Order of two Bloch levels at M in a hexagonal lattice with space group P3̄m1

A particle in the infinite continuum has H = −∇² + V, with

V = −0.2 C₁ − 0.2 C₂
C₁ = cos x + cos y + cos(x − y)
C₂ = cos(x − z) + cos(y + z) + cos(x − y + z)

The coordinates are the phases bᵢ·r of the cell's reciprocal basis, so ∇² = ∂x² + ∂x∂y + ∂y² + 1.5∂z², with energies in units of ħ²b₁²/2m. Reciprocal vectors G = (h, j, l) have integer entries, and |G|² = h² + hj + j² + 1.5l².

At Bloch vector k = (1/2, 0, 0), sector A is even under (x, y, z) → (x, x − y, z), and odd under (−x, −y, −z). Sector B is even under (−x, −y, −z) and (x, x − y, z). Bound their lowest levels, E_A and E_B, and Δ = E_B − E_A.

Bounds are rounded outwards (lower ones down, upper ones up), and each term in a sum's upper bound is rounded up. Percentages, and bounds on Δ for this V, come from the printed numbers.

Term by term, V ≥ v = −(0.2×3 + 0.2×3) = −1.2.

Sector A has symmetrized waves of kinetic energy 0.25, 1.75, 1.75, …, of which seven are needed.

function | kinetic energy t | mean square
f₁ = sin(x/2) | 0.25 | 1/2
f₂ = sin(3x/2 − y) + sin(x/2 + y) | 1.75 | 1
f₃ = sin(x/2 − z) | 1.75 | 1/2
f₄ = sin(3x/2) | 2.25 | 1/2
f₅ = cos(x/2 − y) sin z | 2.25 | 1/4
f₆ = sin(3x/2 − y + z) + sin(x/2 + y + z) | 3.25 | 1
f₇ = sin(3x/2 − z) | 3.75 | 1/2

C₁f₁ = −(1/2) f₁ + (1/2) f₂ + (1/2) f₄
C₂f₁ = −(1/2) f₃ − f₅ + (1/2) f₆ + (1/2) f₇
Vf₁ = 0.1 f₁ − 0.1 f₂ + 0.1 f₃ − 0.1 f₄ + 0.2 f₅ − 0.1 f₆ − 0.1 f₇

So f₁ has energy θ = 0.25 + 0.1 = 0.35, and squared couplings (after normalization) w₂ = 0.1²×2 = 0.02, w₃ = 0.1² = 0.01, w₄ = 0.1² = 0.01, w₅ = 0.2²/2 = 0.02, w₆ = 0.1²×2 = 0.02 and w₇ = 0.1² = 0.01. Orthogonal to f₁, H ≥ t + v ≥ 1.75 − 1.2 = 0.55. By the Schur complement, any E below 0.55 with Σ w/(t + v − E) ≤ θ − E is a lower bound. At E = 0.2 the sum is 0.03/0.35 + 0.03/0.85 + 0.02/1.85 + 0.01/2.35 ≤ 0.086 + 0.036 + 0.011 + 0.005 = 0.138, and θ − E = 0.15, so E_A ≥ 0.2. Temple's inequality, with variance Σw = 0.09 and the second level at least 0.55, gives 0.35 − 0.09/0.2 ≥ −0.10. V averages 0 in f₂, so f₁ + u f₂ has energy (0.35 − 0.4 u + 3.5 u²)/(1 + 2 u²), and u = 0.071 gives E_A ≤ 0.34.

Sector B starts at t = 0.25, 0.75, 1.75, …, of which eight are needed.

function | t | mean square
g₁ = cos(x/2) | 0.25 | 1/2
g₂ = cos(x/2 − y) | 0.75 | 1/2
g₃ = cos(3x/2 − y) + cos(x/2 + y) | 1.75 | 1
g₄ = cos(x/2 − z) | 1.75 | 1/2
g₅ = cos(3x/2) | 2.25 | 1/2
g₆ = cos(x/2 − y) cos z | 2.25 | 1/4
g₇ = cos(3x/2 − y + z) + cos(x/2 + y + z) | 3.25 | 1
g₈ = cos(3x/2 − z) | 3.75 | 1/2

C₁g₁ = (1/2) g₁ + g₂ + (1/2) g₃ + (1/2) g₅
C₂g₁ = (1/2) g₄ + g₆ + (1/2) g₇ + (1/2) g₈
Vg₁ = −0.1 g₁ − 0.2 g₂ − 0.1 g₃ − 0.1 g₄ − 0.1 g₅ − 0.2 g₆ − 0.1 g₇ − 0.1 g₈

Here θ = 0.25 − 0.1 = 0.15, and w₂ = 0.2² = 0.04, w₃ = 0.1²×2 = 0.02, w₄ = 0.1² = 0.01, w₅ = 0.1² = 0.01, w₆ = 0.2²/2 = 0.02, w₇ = 0.1²×2 = 0.02 and w₈ = 0.1² = 0.01. E must stay below 0.75 − 1.2 = −0.45. At E = −0.52 the sum is 0.04/0.07 + 0.03/1.07 + 0.03/1.57 + 0.02/2.57 + 0.01/3.07 ≤ 0.572 + 0.029 + 0.020 + 0.008 + 0.004 = 0.633, and θ − E = 0.67, so E_B ≥ −0.52. Temple fails, as −0.45 ≤ θ. V averages 0 in g₂, so g₁ + u g₂ has energy (0.15 − 0.4 u + 0.75 u²)/(1 + u²), and u = 0.3 gives E_B ≤ 0.09.

So far −0.86 ≤ Δ ≤ −0.11, which already puts B lower. Now let P project on a sector's n functions of least kinetic energy, listed above or not. Ritz's upper bound ignores the rest. Schur's lower bound keeps the couplings to them, but lowers V to −1.2 among them. Aronszajn's lowers W = V + 1.2 ≥ 0 to WP(PWP)⁻¹PW, and also bounds the second level, which Temple's inequality needs.

sector | n | Ritz (upper) | Schur | Aronszajn | Temple | (upper − best lower)/splitting | time
A | 1 | 0.35 | 0.21 | 0.22 | −0.11 | 47% | 4 ms
A | 4 | 0.331 | 0.278 | 0.281 | 0.246 | 18% | 4 ms
A | 9 | 0.3100 | 0.3053 | 0.3054 | 0.3009 | 1.7% | 4 ms
A | 20 | 0.30695 | 0.30683 | 0.30683 | 0.30639 | 0.043% | 7 ms
A | 46 | 0.30685328 | 0.30685245 | 0.30685246 | 0.30684592 | 0.00030% | 8 ms
B | 1 | 0.15 | −0.52 | −0.48 | no bound | 227% | 5 ms
B | 5 | 0.061 | 0.004 | 0.011 | −0.054 | 18% | 7 ms
B | 12 | 0.0305 | 0.0287 | 0.0288 | 0.0213 | 0.61% | 9 ms
B | 30 | 0.029156 | 0.029117 | 0.029118 | 0.028741 | 0.014% | 11 ms
B | 70 | 0.02912200 | 0.02912195 | 0.02912195 | 0.02912106 | 1.8×10⁻⁵% | 14 ms

Hence −0.27773133 ≤ Δ ≤ −0.27773046, and B is lower. Among all the levels at this k (uncertified), E_A is band 2 and E_B is band 1.

First-order perturbation theory gives Δ = −0.2. Second order gives 0.35 − 0.03/1.5 − 0.03/2 − 0.02/3 − 0.01/3.5 ≈ 0.305476 for A, which is provably too low, by about 0.50% of |Δ|. For B it gives 0.15 − 0.04/0.5 − 0.03/1.5 − 0.03/2 − 0.02/3 − 0.01/3.5 ≈ 0.025476, which is provably too low, by about 1.3% of |Δ|.

By Hellmann–Feynman, ⟨C⟩ is a level's slope in that term's amplitude. The means in the converged states are uncertified, and the last column is proved.

term | mean in f₁ | in state A | in g₁ | in state B | Δ without the term
C₁ | −1/2 | −0.29 | 1/2 | 1.33 | [−0.000001, 0.000001]
C₂ | 0 | 0.22 | 0 | 0.35 | [−0.265, −0.264]